The order of the levels of a model metal cluster of 20 electrons with a lowered centre

In the continuum in three dimensions, H = −½∇² + V(r) in atomic units, with V(r) = −0.22/(1 + e^((r − 11)/0.8)) − 0.15e^(−0.05r²). The parameters are round model values. A level's label starts with its number of radial nodes plus one. In what order do the bound levels come, as 20 spin-½ particles fill them, and how short a proof does each step have?

Bounds are rounded outwards (lower ones down, upper ones up), and each staircase's heights away from the curve that it bounds, sometimes with an extra margin. Gaps between levels come from the printed numbers.

At a fixed energy ε, the reduced radial function obeys w″ = Qw, with Q = ℓ(ℓ + 1)/r² + 2(V − ε). By Sturm's theorem its zeros count the sector's levels below ε, and raising Q can only remove zeros. So a staircase above Q can prove that one level is below ε, and a staircase below Q that the next is above. The table lists consecutive levels from a validated integration, with the running number of states. It then gives the gap to the next level, between the middles of their intervals and relative to the lower one's binding energy, a separating ε, and the fewest steps found for the two staircases, with at most 60 each and round radii.

level | E between | states | gap | ε | steps
1s | −0.2347 and −0.2346 | 2 | 27% | −0.2 | 4 + 2
1p | −0.1725 and −0.1724 | 8 | 26% | −0.15 | 7 + 7
2s | −0.12794 and −0.12793 | 10 | 7.8% | −0.123 | 38 + 24
1d | −0.11795 and −0.11794 | 20 | 46% | −0.09 | 6 + 7
2p | −0.063521 and −0.063520 | 26 | 0.35% | – | none found
1f | −0.063297 and −0.063296 | 40 | 87% | −0.04 | 8 + 5
3s | −0.008055 and −0.008054 | 42 | 14% | – | none found
1g | −0.006904 and −0.006903 | 60 | 77% | – | none found
2d | −0.001587 and −0.001586 | 70 | – | – | –
In this model the 20 particles close the 1d shell, at least 0.0544 below 2p.

Three of these pairs of staircases are written out below. On a step of height ±k², let a be k times its length. Then y = w′/w becomes k(y + k tanh a)/(k + y tanh a) for +k², and k(y − k tan a)/(k + y tan a) for −k². w starts at zero, and the last step adds a zero if it's entered with y < −k. A wall is an infinitely high step, which starts w at zero or ends the count. Each row gives the radius where a step ends, its height (proved in interval arithmetic), a, the new y and the zeros so far. The proof itself uses unrounded a and y.

For 1p < −0.15, Q = 2/r² + 0.3 − 0.44/(1 + e^(1.25(r − 11))) − 0.3e^(−0.05r²), and a staircase above Q must give at least one zero:
r | height | a | y | zeros
1.15 | wall | – | ∞ | 0
2.15 | 1.092 | 1.045 | 1.340 | 0
3.1 | 0.055 | 0.2228 | 0.6178 | 0
7.6 | −0.115 | 1.526 | −0.1669 | 0
9.3 | −0.073 | 0.4593 | −0.4326 | 0
11 | 0.096 | 0.5267 | −0.8689 | 0
∞ | 0.307 | – | k ≈ 0.5541 | 1

For 2s > −0.15, Q = 0.3 − 0.44/(1 + e^(1.25r − 13.75)) − 0.3e^(−0.05r²), and a staircase below Q must give at most one zero:
r | height | a | y | zeros
2.4 | −0.441 | 1.594 | −0.01527 | 0
5.9 | −0.365 | 2.115 | 0.9446 | 1
7.7 | −0.192 | 0.7887 | 0.1588 | 1
9.7 | −0.149 | 0.7720 | −0.1549 | 1
11 | −0.071 | 0.3464 | −0.3178 | 1
12.5 | 0.079 | 0.4216 | −0.3744 | 1
∞ | 0.241 | – | k ≈ 0.4909 | 1

For 1d < −0.09, Q = 6/r² + 0.18 − 0.44/(1 + e^(1.25(r − 11))) − 0.3e^(−0.05r²), and a staircase above Q must give at least one zero:
r | height | a | y | zeros
2.7 | wall | – | ∞ | 0
4.3 | 0.355 | 0.9533 | 0.8038 | 0
6 | −0.054 | 0.3950 | 0.2894 | 0
9.4 | −0.142 | 1.281 | −0.2726 | 0
10.5 | −0.053 | 0.2532 | −0.4789 | 0
∞ | 0.204 | – | k ≈ 0.4517 | 1

For 2p > −0.09, Q = 2/r² + 0.18 − 0.44/(1 + e^(1.25(r − 11))) − 0.3e^(−0.05r²), and a staircase below Q must give at most one zero:
r | height | a | y | zeros
1.45 | 0.421 | 0.9408 | 0.8821 | 0
2.35 | −0.126 | 0.3195 | 0.4197 | 0
8.9 | −0.271 | 3.410 | 0.2264 | 1
10.5 | −0.211 | 0.7350 | −0.1306 | 1
11.5 | −0.09 | 0.3000 | −0.2581 | 1
13 | 0.041 | 0.3037 | −0.3179 | 1
∞ | 0.158 | – | k ≈ 0.3975 | 1

For 1f < −0.04, Q = 12/r² + 0.08 − 0.44/(1 + e^(1.25(r − 11))) − 0.3e^(−0.05r²), and a staircase above Q must give at least one zero:
r | height | a | y | zeros
3.5 | wall | – | ∞ | 0
5.1 | 0.458 | 1.083 | 0.8521 | 0
6.4 | 0.02 | 0.1838 | 0.4189 | 0
7.6 | −0.104 | 0.3870 | 0.1880 | 0
9.7 | −0.162 | 0.8452 | −0.1741 | 0
10.5 | −0.098 | 0.2504 | −0.2964 | 0
11.5 | 0.017 | 0.1304 | −0.3963 | 0
∞ | 0.132 | – | k ≈ 0.3633 | 1

For 3s > −0.04, Q = 0.02(4 − 22/(1 + e^(1.25(r − 11))) − 15e^(−0.05r²)), and a staircase below Q must give at most two zeros:
r | height | a | y | zeros
5 | −0.661 | 4.065 | 0.6146 | 1
10 | −0.446 | 3.339 | 0.4061 | 2
11.5 | −0.265 | 0.7722 | −0.05386 | 2
13 | −0.074 | 0.4080 | −0.1875 | 2
∞ | 0.046 | – | k ≈ 0.2145 | 2